Weighted clusters for the spin-1/2 Heisenberg model on a five-coordinated tetragonal net, J = (0.6, −0.6, 1)

Spins 1/2 sit on an infinite five-coordinated tetragonal net. Its 3D cell has eight sites (A1 to A8), and A7(0,−1,0) is A7 shifted by (0,−1,0) cells. Each cell's 20 bonds form three symmetry classes:
class 1, J₁ = 0.6: A1–A3, A2–A7, A4–A6, A5–A8 (making dimers)
class 2, J₂ = −0.6: A1–A2, A1–A7(0,−1,0), A2–A3(−1,0,0), A3–A7(1,−1,0), A4–A5(−1,0,0), A4–A8(−1,1,0), A5–A6, A6–A8(0,1,0) (making squares)
class 3, J₃ = 1: A1–A5, A1–A5(0,0,−1), A2–A4, A2–A4(0,0,−1), A3–A8, A3–A8(0,0,−1), A6–A7, A6–A7(0,0,1) (making chains)
H = Σ J Sᵢ·Sⱼ counts each bond once, with ħ = 1. Bound the ground-state energy per site, e.

Bounds are rounded outwards (lower ones down, upper ones up). Unless stated otherwise, gaps and percentages come from the printed numbers.

Let c₁, c₂, c₃ be the means of ⟨S·S⟩ over each class. Then e = 0.3 c₁ − 0.6 c₂ + c₃. Adding angular momenta shows −c₂ ≥ −1/4 on a bond, 2c₃ ≥ −1 on a two-arm star (A1, A5, A5(0,0,−1)) and c₁ + 2c₃ ≥ −5/4 on a three-arm star (A1, A3, A5, A5(0,0,−1)). Multiplying by 0.6, 0.2 and 0.3 and summing gives e ≥ −0.7250.

Any state bounds e from above. These repeat a unit along the given cell vectors, perhaps with commuting or disjoint gates on top, so that interval arithmetic can evaluate them on the infinite lattice.
optimized unit | repeated by | e ≤
24 unentangled spins | (1,0,0) (0,3,0) (0,0,1) | −0.3689
16 spins with 40 commuting gates exp(−iθSᶻSᶻ), one a bond, in local axes | (1,1,0) (1,−1,0) (0,0,1) | −0.4790
two 12-site clusters | (1,1,−1) (1,0,1) (0,1,1) | −0.4706
two 12-site clusters joined by four 4-site gates | (1,1,−1) (1,0,1) (0,1,1) | −0.4895

For Anderson's cluster bound, spread one cell's total couplings, 2.4 for c₁, −4.8 for c₂ and 8 for c₃, over the matching terms in a cluster, to make an operator W. Averaged over its symmetry copies, ⟨W⟩ = 8e in the ground state, so e ≥ λ/8 for its lowest eigenvalue λ. The weights can be tuned, and other terms added with weights that cancel over equivalent places, since neither changes that average. These are six of 50 clusters tried with tuned weights, each the best trade-off of bound and simplicity in its size range, except II, picked as a weaker contrast:
I, a pentagon with two of its 14 neighbours: A1, A2, A4, A6, A5, A7, A2(0,0,1)
II, a class-1 bond with six of its eight neighbours: A1, A3, A2(1,0,0), A7(0,−1,0), A5, A8, A5(0,0,−1), A8(0,0,−1)
III, A1 with four of its five neighbours and four further sites: A1, A3, A7(0,−1,0), A5, A5(0,0,−1), A8, A8(0,0,−1), A6(0,−1,0), A6(0,−1,−1)
IV, A1 with its five neighbours and five further sites: A1, A3, A2, A7(0,−1,0), A5, A5(0,0,−1), A2(0,−1,0), A8, A8(0,0,−1), A6(0,−1,0), A6(0,−1,−1)
V, a square with eight of its twelve neighbours: A1, A3, A8, A5, A2(1,0,0), A4(1,0,0), A6(0,−1,0), A7(0,−1,0), A1(0,0,1), A3(0,0,1), A5(0,0,−1), A8(0,0,−1)
VI, a class-1 bond with six of its eight neighbours and eight further sites: A1, A3, A2(1,0,0), A7(0,−1,0), A5, A8, A5(0,0,−1), A8(0,0,−1), A4(1,0,0), A6(0,−1,0), A4(1,0,−1), A6(0,−1,−1), A1(0,0,1), A1(0,0,−1), A3(0,0,1), A3(0,0,−1)

The table has certified lower bounds on e, with the number of free weights in brackets. The gap is from a row's best bound to the best trial state's energy, relative to that energy's magnitude, 0.4895.
cluster | sites | bonds by class | equal weights | tuned weights | added pair terms | added four-site terms | gap | seconds
I | 7 | 2+2+4 | −0.7037 | −0.6353 (5) | −0.6270 (11) | −0.6225 (35) | 27% | 0.2
II | 8 | 3+2+4 | −0.6951 | −0.6850 (1) | none free | none free | 40% | 0.3
III | 9 | 3+3+6 | −0.6450 | −0.6054 (4) | −0.5964 (10) | −0.5886 (36) | 20% | 0.6
IV | 11 | 4+4+6 | −0.6336 | −0.6003 (6) | −0.5830 (16) | −0.5801 (54) | 19% | 4
V | 12 | 4+4+8 | −0.6758 | −0.5975 (3) | −0.5937 (6) | −0.5935 (54) | 21% | 1
VI | 16 | 5+6+12 | −0.6172 | −0.5736 (5) | −0.5642 (17) | not run | 15% | 27
On VI, tuned weights close 34% of the gap from −0.6172 and added pair terms 7.4%. The 7 sites of I beat the 8 of II by 0.0625.

Number the sites of VI from 1 to 16. Each row's terms share its weight evenly.
for | terms | equal weight | mean in a ground state of that W | tuned weight
c₁ | 1–2 | 0.48 | −0.337 | 1.3
c₁ | 5–6, 7–8 | 0.96 | −0.302 | 1
c₁ | 13–15, 14–16 | 0.96 | −0.440 | 0.1
c₂ | 1–4, 2–3 | −1.6 | 0.046 | −2.9
c₂ | 5–9, 6–10, 7–11, 8–12 | −3.2 | 0.173 | −1.9
c₃ | 1–5, 1–7, 2–6, 2–8 | 8/3 | −0.355 | 5.3
c₃ | 3–9, 3–11, 4–10, 4–12 | 8/3 | −0.475 | 0.9
c₃ | 5–13, 6–15, 7–14, 8–16 | 8/3 | −0.458 | 1.8
Equal weights let c₃ be −0.475 on 3–9 but −0.355 on the equivalent 1–5. Tuning gives these two terms the weights 0.23 and 1.3, and both means become −0.418 in a mixture of the tuned W's lowest states. For total Sᶻ = 0, 1, 2, 3, 4, W's lowest levels are −4.5887, −4.5765, −4.4718, −4.2934, −4.0320, and no other sector goes below the least of them. With these rounded weights, interval Cholesky factorization proves W ≥ −4.5888, so e ≥ −0.5736.

That optimum still tells apart operators that the lattice makes equivalent. Added terms equalize the sets (a), (b) and (c) in turn, each the best of up to four tried, using five of the twelve further free weights.
set | added terms | mean just before its turn | weight
(a) | S·S on 1–9, 1–11, 2–10, 2–12 | −0.109 | 0.52
(a) | S·S on 3–6, 3–8, 4–5, 4–7 | −0.120 | 0.16
(a) | S·S on 9–13, 10–15, 11–14, 12–16 | −0.262 | −0.68
(b) | S·S on 1–13, 1–14, 2–15, 2–16 | 0.211 | −0.19
(b) | S·S on 5–7, 6–8 | 0.212 | −0.17
(b) | S·S on 9–11, 10–12 | 0.245 | 0.36
(c) | S·S on 1–6, 1–8, 2–5, 2–7 | 0.175 | −0.95
(c) | S·S on 5–15, 6–13, 7–16, 8–14 | 0.190 | 0.95
The eight earlier weights are now 1.09, 1.27, 0.04, −2.36, −2.44, 4.79, 1.29, 1.92. With this rounding, W ≥ −4.5194, so e ≥ −0.5650, a gain of 0.0086. With unrounded weights, the three steps bring 75%, 13% and 12% of the gain. The table's −0.5642 comes from a separate certificate, with all 17 free weights tuned to seven decimals.

The best lower bound is the table's entry for VI with added pair terms, whose certificate isn't printed. So −0.5642 ≤ e ≤ −0.4895, which is 0.1206 to 0.1953 below the unentangled state's −0.3689. Diagonalizing 16 sites with periods (1,0,0) (0,1,1) (0,1,−1) gives an uncertified −0.5527.
uncertified mean | optimum of cluster VI | best trial state | difference × coefficient in e
c₁ | −0.2615 | −0.2949 | −0.0100
c₂ | 0.1250 | 0.0001 | 0.0749
c₃ | −0.4107 | −0.4010 | 0.0097
The last column adds up to 0.0746, which differs from cluster VI's gap of 0.0747 owing to rounding.

Retuning cluster V, without added terms, at other values of J₂ gives these bounds, beside its uncertified means:
J₂ | e ≥ | c₁ | c₂ | c₃
−1.2 | −0.7004 | −0.11 | 0.19 | −0.44
−1 | −0.6636 | −0.13 | 0.18 | −0.44
−0.8 | −0.6291 | −0.16 | 0.17 | −0.45
−0.4 | −0.5699 | −0.22 | 0.13 | −0.45
−0.2 | −0.5478 | −0.24 | 0.09 | −0.46
0.2 | −0.5505 | −0.24 | −0.12 | −0.45
Used as a trial state at another J₂, the original ground state has energy e + (c₂)(J₂ + 0.6), which can't be below that row's bound. Since e ≤ −0.4895, J₂ = 0.2 gives c₂ ≥ (−0.5505 + 0.4895)/0.8 ≥ −0.077.